Bounds along a uniform stretch of LiHeH₂⁵⁺ (line)

Two electrons move in the continuum around fixed nuclei: He, Li, H(1) and H(2) lie on a line in that order, with spacing R. In atomic units Ĥ = h₁ + h₂ + 1/r₁₂ + 13.1666…/R, with h = −∇²/2 − 2/r_He − 3/r_Li − 1/r_H(1) − 1/r_H(2), and the last term of Ĥ is the Coulomb energy among the centres. A third electron is also added, with its own h and repulsions. The point group is C∞v, of whose rotations about the z axis only multiples of 45° are used to sort the states. Enclose the lowest singlet, triplet, doublet and quartet at R = 0.8, 1.25 and 2.5, and the two-electron levels between those sizes.

Bounds are rounded outwards (lower ones down, upper ones up), with a²L rounded down and the tangents' coefficients up. Gaps come from the printed numbers.

Certified lower bounds on the lowest few levels of h are:

R | 1σ | 2σ | 3σ | 1π
0.8 | −8.922 | −5.578 | −4.259 | −3.992
1.25 | −7.336 | −4.819 | −3.772 | −3.335
2.5 | −5.903 | −3.578 | −2.632 | −2.427

The electrons' repulsion is positive, so filling those levels gives a lower bound, called bare. Bazley's bound restores part of the repulsion, by the Cauchy–Schwarz inequality 1/r₁₂ ≥ (Q r₁₂ Q)⁻¹ on a set Q of orbital pairs. Correlated Gaussians give the upper bound. If that lies below Bazley's bound ρ on the next level of the same symmetry (or a later one, if several are treated together), their residual, weighted by the inverse kinetic energy, gives a third lower bound (Temple and Lehmann). The lowest singlet has no node and so is totally symmetric, while for other spins the lower bounds are taken over every symmetry and Gaussians are tried in the likeliest. The leading configurations' weights are uncertified. These first tables omit the Coulomb energy among the centres, and give in brackets the gap to the upper bound as a share of the trial function's mean electron repulsion W.

R | lowest singlet found | W | bare | Bazley | ρ | best enclosure
0.8 | ¹Σ⁺ (1σ)² 98% | 1.646 | −17.844 | −16.182 (6.7%) | −13.264 | [−16.0712189, −16.0711812] (0.0023%)
1.25 | ¹Σ⁺ (1σ)² 96% | 1.510 | −14.672 | −13.111 (7.9%) | −11.195 | [−12.9912782, −12.9912387] (0.0026%)
2.5 | ¹Σ⁺ (1σ)² 96% | 1.559 | −11.806 | −10.236 (9.7%) | −9.051 | [−10.08547510, −10.08546530] (0.00063%)

R | lowest triplet found | W | bare | Bazley | ρ | best enclosure
0.8 | ³Σ⁺ 1σ 2σ 99% | 0.926 | −14.500 | −13.554 (1.4%) | −12.399 | [−13.541196, −13.540863] (0.036%)
1.25 | ³Σ⁺ 1σ 2σ 99% | 0.762 | −12.155 | −11.381 (2.0%) | −10.446 | [−11.366135, −11.365981] (0.020%)
2.5 | ³Σ⁺ 1σ 2σ over 99% | 0.418 | −9.481 | −9.059 (2.2%) | −8.019 | [−9.0498446, −9.0498252] (0.0046%)

R | lowest doublet found | W | bare | Bazley | ρ | best enclosure
0.8 | ²Σ⁺ | 3.443 | −23.422 | −19.798 (4.2%) | −18.84 | [−19.7028, −19.6525] (1.5%)
1.25 | ²Σ⁺ | 3.039 | −19.491 | −16.328 (5.0%) | −15.593 | [−16.2134, −16.1768] (1.2%)
2.5 | ²Σ⁺ | 2.382 | −15.384 | −12.978 (6.8%) | −11.926 | [−12.81753, −12.81572] (0.076%)

R | lowest quartet found | W | bare | Bazley | ρ | best enclosure
0.8 | ⁴Σ⁺ | 2.223 | −18.759 | −16.451 (1.3%) | −15.34 | [−16.4472, −16.4219] (1.1%)
1.25 | ⁴Σ⁺ | 1.771 | −15.927 | −14.070 (1.4%) | −13.059 | [−14.0609, −14.0450] (0.90%)
2.5 | ⁴Σ⁺ | 1.071 | −12.113 | −10.950 (1.5%) | −10.488 | [−10.950, −10.9342] (1.5%)

R | triplet − singlet with Bazley's bounds | with the best
0.8 | [2.5171812, 2.641137] | [2.5299852, 2.5303559]
1.25 | [1.6102387, 1.745019] | [1.6251037, 1.6252972]
2.5 | [1.02646530, 1.1861748] | [1.03562070, 1.03564990]

Scaling lengths by R turns R²Ĥ into a kinetic energy plus R times a fixed potential, so for the total energy R²E is concave. At each size a, adding the centres' unrounded energy gives totals L ≤ E ≤ U. Chords of a²L bound R²E from below, and the trial function, of kinetic energy T, gives the tangent a²T + a(U − T)R from above. U is raised by 0.0001, which covers the rounding of T for R ≥ a/2.

a | singlet [L, U] | T | a²L | tangent | halfway to the next size
0.8 | [0.3871, 0.3873] | 8.1173 | 0.2477 | 5.1951 − 6.1840R | E(1.025) ∈ [−1.71, −1.08]
1.25 | [−2.4580, −2.4578] | 7.1888 | −3.8407 | 11.2325 − 12.0582R | E(1.875) ∈ [−4.9, −3.2]
2.5 | [−4.8189, −4.8186] | 7.2511 | −30.1182 | 45.3194 − 30.1742R | —

a | triplet [L, U] | T | a²L | tangent | halfway to the next size
0.8 | [2.9171, 2.9176] | 7.9285 | 1.8669 | 5.0743 − 4.0087R | E(1.025) ∈ [0.26, 0.92]
1.25 | [−0.8329, −0.8325] | 7.2099 | −1.3015 | 11.2655 − 10.0530R | E(1.875) ∈ [−3.6, −2.1]
2.5 | [−3.7832, −3.7830] | 6.4943 | −23.6450 | 40.5894 − 25.6932R | —